A spin-7 Bose gas with collision energies 4, 8, 5, 4, 0, 3, 5, 3: bounds for all particle numbers

N bosons of spin f = 7 share one spatial mode, so each has 15 states. With n_F the number of pairs of total spin F = 0, 2, 4, 6, 8, 10, 12, 14,
H = 4 n₀ + 8 n₂ + 5 n₄ + 4 n₆ + 3 n₁₀ + 5 n₁₂ + 3 n₁₄.
Bound the ground-state energy E_N for every N, and the energy per pair e = lim 2E_N/N².

Bounds are rounded outwards (lower ones down, upper ones up), and the certificate's constant and x_F terms down. Gaps and percentages come from the printed numbers, and pair fractions are rounded to sum to 1.

The energy per pair is linear in the fractions x_F of pairs with each F, and any condensate bounds it from above. In one Zeeman state the x_F are squared Clebsch–Gordan coefficients, and the energies are about 3 for |7⟩, 3.963 for |6⟩, 3.502 for |5⟩, 2.586 for |4⟩, 3.131 for |3⟩, 3.434 for |2⟩, 3.920 for |1⟩ and 3.756 for |0⟩. The lowest has x = (0, 0, 0, 0, 825/3059, 396/2185, 286/1449, 364/1035). Among all superpositions of two Zeeman states, the following have the two lowest interior minima. The state √p |7⟩ + √(1 − p) |−2⟩ has at most 3 p² + 3.4343 (1 − p)² + 3.4379 p(1 − p), which is at most 2.453 at p = 0.572. The state √p |5⟩ + √(1 − p) |3⟩ has at most (725/207) p² + 3.1315 (1 − p)² + 3.3880 p(1 − p), which is at most 2.495 at p = 0.443. Varying all 15 amplitudes gives e ≤ 2.442, with x ≈ (0.00001, 0.00005, 0.00207, 0.07472, 0.25462, 0.16375, 0.06326, 0.44152).

For k = 1, …, 14, the rank-k multipole's square, N + 2 Σ R_k(F) n_F with the 6j symbol R_k(F) = 15{7 7 F; 7 7 k}, isn't negative. So G_k = Σ R_k(F) x_F ≥ −1/(N − 1), which tends to 0. Minimizing over the x_F under such conditions bounds e from below. Start from e ≥ 0 at x₈ = 1, and each time impose the violated one that gains most. Only the closest runners-up are named, and bounds come from the unrounded minima.
1. G₅ ≈ −x₀ − 0.2982 x₂ + 0.404 x₄ + 0.1767 x₆ − 0.3576 x₈ + 0.0529 x₁₀ + 0.2112 x₁₂ + 0.1291 x₁₄ is −0.358 there. Imposing G₅ ≥ 0 gives e ≥ 2.204, at x₈ ≈ 0.265 and x₁₄ ≈ 0.735. In its place, G₉ (which was −0.23) would give 1.170, G₂ (which was −0.32) would give 0.964 and G₁ (which was −0.36) would give 0.869.
2. G₈ ≈ x₀ − 0.3177 x₂ + 0.0043 x₄ + 0.1697 x₆ − 0.2353 x₈ + 0.2083 x₁₀ + 0.2117 x₁₂ + 0.0061 x₁₄ is −0.0579 there. Imposing G₈ ≥ 0 gives e ≥ 2.317, at x₈ ≈ 0.228, x₁₀ ≈ 0.241 and x₁₄ ≈ 0.531. In its place, G₉ (which was −0.061) would give 2.275.
3. G₆ = (369512 x₀ + 29051 x₂ − 159158 x₄ + 70665 x₆ + 62700 x₈ − 123101 x₁₀ + 147862 x₁₂ + 20449 x₁₄)/369512 is −0.012 there. Imposing G₆ ≥ 0 gives e ≥ 2.331, at x₆ ≈ 0.032, x₈ ≈ 0.234, x₁₀ ≈ 0.223 and x₁₄ ≈ 0.511.
All 14 now hold. As Σ x_F = 1,
4 x₀ + 8 x₂ + 5 x₄ + 4 x₆ + 3 x₁₀ + 5 x₁₂ + 3 x₁₄ ≥ 2.3314 + 4.511 G₅ + 3.865 G₈ + 1.126 G₆ + 1.1886 x₀ + 8.1533 x₂ + 1.3146 x₄ + 0.4468 x₁₂,
so for every N, 2.3314 N(N − 1) − 9.502 N ≤ 2E_N ≤ 2.442 N(N − 1). This certificate is rounded.

Unrounded, the best condensate has, for k ≤ 8, G₁ ≈ 0.27, G₂ ≈ 0.12, G₃ ≈ 0.30, G₄ ≈ 0.14, G₅ ≈ 0.0020, G₆ ≈ 0.052, G₇ ≈ 0.042, G₈ ≈ 0.0030. With its energy rounded up to 2.442, the excess of 0.1106 over 2.3314 comes from the certificate's terms (multiplier times value in the unrounded state), led by 1.126·0.0518 for G₆ (53%), 0.4468·0.0633 for x₁₂ (26%), 3.865·0.00297 for G₈ (10%), 4.511·0.00201 for G₅ (8%) and 1.3146·0.00207 for x₄ (2%). The other 1% is rounding and smaller terms.

Any q of the bosons have at least the q-particle ground energy, so that energy per pair also bounds e. It can be taken for the plain H, or after subtracting the best multiples of the G_k.
q | levels | e ≥, plain | e ≥, with G_k | gap | time
2 | 8 | 0.000 | 2.331 | 11% | 2 ms
3 | 32 | 1.349 | 2.331 | 11% | 0.2 s
4 | 126 | 1.656 | 2.336 | 10% | 0.6 s
Gaps are shares of 52/15 − 2.442, the gain over the mean pair energy. So 2.336 ≤ e ≤ 2.442, with the lower bound from the row q = 4, whose own certificate isn't printed. With the energy capped at that upper bound, the linear program proves that the optimal condensate has x₀ ≤ 0.019 and a spin per boson, √(56 G₁), of at most 5.26.

At finite N, the bounds on E_N are:
N | ≥ (same certificate) | ≥ (linear program at this N) | ≤ (diagonalization) | ≤ (condensate)
4 | −5.1 | 0.8 | 10.0 | 14.7
5 | −0.5 | 6.6 | 19.0 | 24.5
6 | 6.4 | 14.5 | 29.8 | 36.7
8 | 27.2 | 37.0 | 59.5 | 68.4